Bounds on ground-state correlations in the extended Hubbard model on the zigzag ladder at n = 7/5

Spin-½ electrons move on an infinite one-dimensional lattice. The bonds are of two types:
  α (first neighbours): j–(j+1), with t = 1, V = 1.5
  β (second neighbours): j–(j+2), with t = 0.3, V = 0.45
Each site has four bonds.

  H = Σ_bonds [−t T_ij + V n_i n_j] + Σ_sites U d_i,

with T_ij = Σ_σ (c†_iσ c_jσ + h.c.), n_i = n_i↑ + n_i↓ and d_i = n_i↑ n_i↓. Here U = 16. There are n = 7/5 electrons per site, and e is the ground-state energy per site. What can be proved about ⟨d_0⟩ and ⟨T_01⟩ and about other local means, in any ground state averaged over the translations and point symmetries of H?

Bounds and proved ranges are rounded outwards (lower ends down, upper ends up), and a tiny safety margin can shift even round values. Percentages and ratios come from the printed numbers.

Averaging also over spin rotations changes none of the means bounded here. The state's expectation values (moments) have the given density, and obey four more kinds of constraint. Minimizing and maximizing a mean over all symmetric moments that do so is a semidefinite program, whose dual certifies the range.

Positivity: ⟨O†O⟩ ≥ 0 for every O on one bond, and for all linear combinations of the following. Operators are taken from windows: those of radius 0 to 2, counted in bonds, around the site 0 hold 1, 5 and 9 sites. The largest supplies c_i; b_i. That of radius 1 supplies S_i; {n_i, n_i²}; c_i c_i; c†_i c_j; c_i c_j; ñ_i c_j; S_i c_j; c†_i c_j c_j; S_i S_j; S_i c_l; ñ_i c_l. Here a pair i, j is a bond; l is two bonds from i; ñ_i = n_i − 1; b_iσ = (2n_i,−σ − 1)c_iσ; S is the spin. Adjoints and all spin components are included. Positivity is also imposed for all O on the sites 0 1 2 3. These involve 729 moments and give e ≥ 9.3535.

Energy: a ground state lies below every trial state. Uncorrelated sites, filled at random so as to minimize just the on-site terms, have energy 10.222. A Hartree–Fock state (local spins up to 0.30, a net spin of 0.30 per site) gives e ≤ 9.4191. Matrix-product states of bond dimension 16 and 40 give e ≤ 9.4086 and 9.4085, the last with Sᶻ = 3/10 per cell. So the moments' energy is held below 9.4085.

Stationarity: ⟨[H, O]⟩ = 0 for every number-conserving O. A search among O of low degree gave six independent equations with no new moments, raising the bound to 9.3537.

Stability: the state is a ground state of H − μN for some chemical potential μ, so ⟨O†[H − μN, O]⟩ ≥ 0. This is imposed for linear combinations of one-site operators from the window of radius 1. Since μ is unknown, they have to conserve N. For Hermitian O it is the sum rule ⟨[O, [H, O]]⟩ ≥ 0, and with X_ij = Σ_σ (c†_iσ c_jσ + h.c.) n_i,−σ:
  O = d_0 gives 2⟨X_01⟩ + 0.6⟨X_02⟩ ≥ 0;
  O = n_0 gives 2⟨T_01⟩ + 0.6⟨T_02⟩ ≥ 0.

The table has the proved ranges as constraints are added, and then as some are weakened again.
constraints | ⟨d_0⟩ | ⟨T_01⟩ | seconds
single bonds and energy | 0.3999 to 0.4795 | 0.249 to 1.201 | <0.1
positivity and energy | 0.3999 to 0.4068 | 0.543 to 0.755 | 6
+ stationarity | 0.3999 to 0.4044 | 0.551 to 0.720 | 6
+ stability | 0.3999 to 0.4044 | 0.551 to 0.720 | 5
all four, with the mean-field ceiling 9.4191 | 0.3999 to 0.4051 | 0.537 to 0.727 | 5
no energy ceiling | 0.3999 to 0.7001 | −0.048 to 0.762 | 4
no energy ceiling and no stability | 0.3999 to 0.7001 | −0.722 to 0.762 | 4
For ⟨d_0⟩, stationarity narrows the range by 35%. With no ceiling it is 67 times as wide. For ⟨T_01⟩, stationarity narrows the range by 20%. With no ceiling it is 4.8 times as wide, and there stability cuts 45% of the range.

With all constraints, and P_ij = c†_i↑ c†_i↓ c_j↓ c_j↑ + h.c., the proved ranges are these, beside uncertified values.
mean | bonds apart | proved range | best trial state | mean field
⟨d_0⟩ | 0 | 0.3999 to 0.4044 | 0.4000 | 0.4000
⟨T_01⟩ | 1 | 0.551 to 0.720 | 0.598 | 0.605
⟨T_02⟩ | 1 | −0.175 to 0.327 | 0.181 | 0.187
⟨T_04⟩ | 2 | −0.465 to 0.409 | −0.141 | −0.151
⟨T_03⟩ | 2 | −0.468 to 0.108 | −0.117 | −0.125
⟨S_0·S_2⟩ | 1 | −0.152 to 0.097 | 0.090 | 0.088
⟨S_0·S_1⟩ | 1 | −0.088 to 0.067 | 0.063 | 0.067
⟨S_0·S_3⟩ | 2 | −0.298 to 0.108 | 0.090 | 0.089
⟨S_0·S_4⟩ | 2 | −0.306 to 0.113 | 0.087 | 0.089
⟨n_0 n_1⟩ | 1 | 1.820 to 1.875 | 1.852 | 1.868
⟨n_0 n_2⟩ | 1 | 1.909 to 1.997 | 1.961 | 1.951
⟨n_0 n_4⟩ | 2 | 1.815 to 2.064 | 1.949 | 1.954
⟨n_0 n_3⟩ | 2 | 1.880 to 2.042 | 1.962 | 1.956
⟨P_01⟩ | 1 | −0.007 to 0.007 | 0.000 | 0.000
⟨P_02⟩ | 1 | −0.007 to 0.008 | 0.000 | 0.000
⟨P_04⟩ | 2 | −0.009 to 0.009 | 0.000 | 0.000

The sign of the spin correlation is left open for ⟨S_0·S_2⟩, ⟨S_0·S_1⟩, ⟨S_0·S_3⟩ and ⟨S_0·S_4⟩. The ranges prove, for instance, ⟨n_0 n_2⟩ > ⟨n_0 n_1⟩. The energy itself is known to 6.7% of the 0.8135 gained over the uncorrelated sites: 9.3537 ≤ e ≤ 9.4085.